Order of two Bloch levels at Y in an orthorhombic lattice with space group Pma2

A particle in the infinite continuum has H = −∇² + V, with

V = 0.1 C₁ + 0.05 C₂ + 0.1 C₃ + 0.1 C₄
C₁ = cos z
C₂ = sin z
C₃ = sin x sin y
C₄ = cos y sin z

The coordinates are the phases bᵢ·r of the cell's reciprocal basis, so ∇² = ∂x² + 0.75∂y² + 1.25∂z², with energies in units of ħ²b₁²/2m. Reciprocal vectors G = (h, j, l) have integer entries, and |G|² = h² + 0.75j² + 1.25l².

At Bloch vector k = (0, 1/2, 0), sector A is even under (x, y, z) → (−x + π, y, z) and (x + π, −y, z). Sector B is even under (−x + π, y, z), and odd under (−x, −y, z). Bound their lowest levels, E_A and E_B, and Δ = E_B − E_A.

Bounds are rounded outwards (lower ones down, upper ones up). Percentages and bounds on Δ come from the printed numbers.

Term by term V ≥ −(0.1×1 + 0.05×1 + 0.1×1 + 0.1×1) = −0.35, and subdividing the cell proves V ≥ v = −0.229.

Sector A has symmetrized waves of kinetic energy 0.1875, 1.1875, 1.4375, …, of which eleven are needed.

function | kinetic energy t | mean square
f₁ = cos(y/2) | 0.1875 | 1/2
f₂ = sin x sin(y/2) | 1.1875 | 1/4
f₃ = cos(y/2) cos z | 1.4375 | 1/4
f₄ = cos(y/2) sin z | 1.4375 | 1/4
f₅ = sin x sin(y/2) cos z | 2.4375 | 1/8
f₆ = sin x sin(3y/2) | 2.6875 | 1/4
f₇ = cos(3y/2) sin z | 2.9375 | 1/4
f₈ = sin x sin(3y/2) cos z | 3.9375 | 1/8
f₉ = cos(y/2) cos 2z | 5.1875 | 1/4
f₁₀ = cos(y/2) sin 2z | 5.1875 | 1/4
f₁₁ = cos(3y/2) sin 2z | 6.6875 | 1/4

C₁f₁ = f₃
C₂f₁ = f₄
C₃f₁ = (1/2) f₂ + (1/2) f₆
C₄f₁ = (1/2) f₄ + (1/2) f₇
Vf₁ = 0.05 f₂ + 0.1 f₃ + 0.1 f₄ + 0.05 f₆ + 0.05 f₇
C₁f₃ = (1/2) f₁ + (1/2) f₉
C₂f₃ = (1/2) f₁₀
C₃f₃ = (1/2) f₅ + (1/2) f₈
C₄f₃ = (1/4) f₁₀ + (1/4) f₁₁
Vf₃ = 0.05 f₁ + 0.05 f₅ + 0.05 f₈ + 0.05 f₉ + 0.05 f₁₀ + 0.025 f₁₁

So f₁ has energy θ = 0.1875, and squared couplings (after normalization) w₂ = 0.05²/2 = 0.00125, w₃ = 0.1²/2 = 0.005, w₄ = 0.1²/2 = 0.005, w₆ = 0.05²/2 = 0.00125 and w₇ = 0.05²/2 = 0.00125. Orthogonal to f₁ and f₃, H ≥ t + v ≥ 1.1875 − 0.229 = 0.9585. So E = 0.176 is a lower bound if the Schur complement of H − E on f₁ and f₃ is nonnegative. Each other function lowers that by at most the product of its couplings over t + v − E, which leaves 1/2 × [[a, b], [b, c]], with
a = 0.0115 − 0.00125/0.7825 − 0.005/1.0325 − 0.00125/2.2825 − 0.00125/2.5325 ≥ 0.00401
c = 0.63075 − 0.000625/2.0325 − 0.000625/3.5325 − 0.0025/4.7825 − 0.0003125/6.2825 ≥ 0.62969
b = 0.05
As a > 0 and ac ≥ b², E_A ≥ 0.176. From above, f₁ + u f₃ has energy (0.1875 + 0.1 u + 0.71875 u²)/(1 + 0.5 u²), and u = −0.08 gives E_A ≤ 0.1836.

Sector B starts at t = 0.1875, 1.1875, 1.4375, …, of which eleven are needed.

function | t | mean square
g₁ = sin(y/2) | 0.1875 | 1/2
g₂ = sin x cos(y/2) | 1.1875 | 1/4
g₃ = sin(y/2) sin z | 1.4375 | 1/4
g₄ = sin(y/2) cos z | 1.4375 | 1/4
g₅ = sin x cos(y/2) cos z | 2.4375 | 1/8
g₆ = sin x cos(3y/2) | 2.6875 | 1/4
g₇ = sin(3y/2) sin z | 2.9375 | 1/4
g₈ = sin x cos(3y/2) cos z | 3.9375 | 1/8
g₉ = sin(y/2) sin 2z | 5.1875 | 1/4
g₁₀ = sin(y/2) cos 2z | 5.1875 | 1/4
g₁₁ = sin(3y/2) sin 2z | 6.6875 | 1/4

C₁g₁ = g₄
C₂g₁ = g₃
C₃g₁ = (1/2) g₂ − (1/2) g₆
C₄g₁ = −(1/2) g₃ + (1/2) g₇
Vg₁ = 0.05 g₂ + 0.1 g₄ − 0.05 g₆ + 0.05 g₇
C₁g₄ = (1/2) g₁ + (1/2) g₁₀
C₂g₄ = (1/2) g₉
C₃g₄ = (1/2) g₅ − (1/2) g₈
C₄g₄ = −(1/4) g₉ + (1/4) g₁₁
Vg₄ = 0.05 g₁ + 0.05 g₅ − 0.05 g₈ + 0.05 g₁₀ + 0.025 g₁₁

Here θ = 0.1875, and w₂ = 0.05²/2 = 0.00125, w₄ = 0.1²/2 = 0.005, w₆ = 0.05²/2 = 0.00125 and w₇ = 0.05²/2 = 0.00125. Keeping g₁ and g₄, with E = 0.1808 below 1.1875 − 0.229:
a = 0.0067 − 0.00125/0.7777 − 0.00125/2.2777 − 0.00125/2.5277 ≥ 0.00404
c = 0.62835 − 0.000625/2.0277 − 0.000625/3.5277 − 0.00125/4.7777 − 0.0003125/6.2777 ≥ 0.62755
b = 0.05
As a > 0 and ac ≥ b², E_B ≥ 0.1808. From above, g₁ + u g₄ has energy (0.1875 + 0.1 u + 0.71875 u²)/(1 + 0.5 u²), and u = −0.08 gives E_B ≤ 0.1836.

So far −0.0028 ≤ Δ ≤ 0.0076, which leaves the order open. Now let P project on a sector's n functions of least kinetic energy, listed above or not. Ritz's upper bound ignores the rest. Schur's lower bound keeps the couplings to them, but lowers V to −0.229 among them. Aronszajn's lowers W = V + 0.229 ≥ 0 to WP(PWP)⁻¹PW, and also bounds the second level, which Temple's inequality needs.

sector | n | Ritz (upper) | Schur | Aronszajn | Temple | (upper − best lower)/splitting | time
A | 1 | 0.188 | 0.175 | 0.175 | 0.169 | 329% | 5 ms
A | 4 | 0.1784 | 0.1772 | 0.1772 | 0.1757 | 30% | 4 ms
A | 10 | 0.177365 | 0.177349 | 0.177349 | 0.177300 | 0.40% | 5 ms
A | 22 | 0.1773517 | 0.1773503 | 0.1773503 | 0.1773433 | 0.035% | 6 ms
A | 51 | 0.17735038 | 0.17735037 | 0.17735037 | 0.17735036 | 0.00025% | 10 ms
B | 1 | 0.1875 | 0.1799 | 0.1802 | 0.1762 | 185% | 5 ms
B | 4 | 0.1823 | 0.1812 | 0.1812 | 0.1797 | 28% | 4 ms
B | 10 | 0.1813116 | 0.1813062 | 0.1813062 | 0.1812880 | 0.14% | 5 ms
B | 22 | 0.18130732 | 0.18130645 | 0.18130646 | 0.18130182 | 0.022% | 6 ms
B | 51 | 0.18130649 | 0.18130648 | 0.18130648 | 0.18130648 | 0.00025% | 10 ms

Hence 0.00395610 ≤ Δ ≤ 0.00395612, and A is lower. Among all the levels at this k (uncertified), E_A is band 1 and E_B is band 2.

First-order perturbation theory gives Δ = 0, missing the splitting. Second order gives 0.1875 − 0.00125/1 − 0.01/1.25 − 0.00125/2.5 − 0.00125/2.75 ≈ 0.1772955 for A, which is provably too low, by about 1.4% of |Δ|. For B it gives 0.1875 − 0.00125/1 − 0.005/1.25 − 0.00125/2.5 − 0.00125/2.75 ≈ 0.1812955, which is provably too low, by about 0.28% of |Δ|.

Against E_A ≈ 0.177350371 (from a more precise calculation), at n = 10 the Ritz value, 0.177364441, is 0.000014070 too high and the Schur bound, 0.177349611, is 0.000000760 too low. The omitted part of the state has mean kinetic energy 4.6 and mean potential −0.004 (uncertified), where the bound assumes −0.229. Giving every omitted function the least of their kinetic energies, 3.9375, makes the Schur bound 0.177346139, which multiplies its error by 5.6. Using the floor −0.35 instead makes the Schur bound 0.177349171, which multiplies its error by 1.6.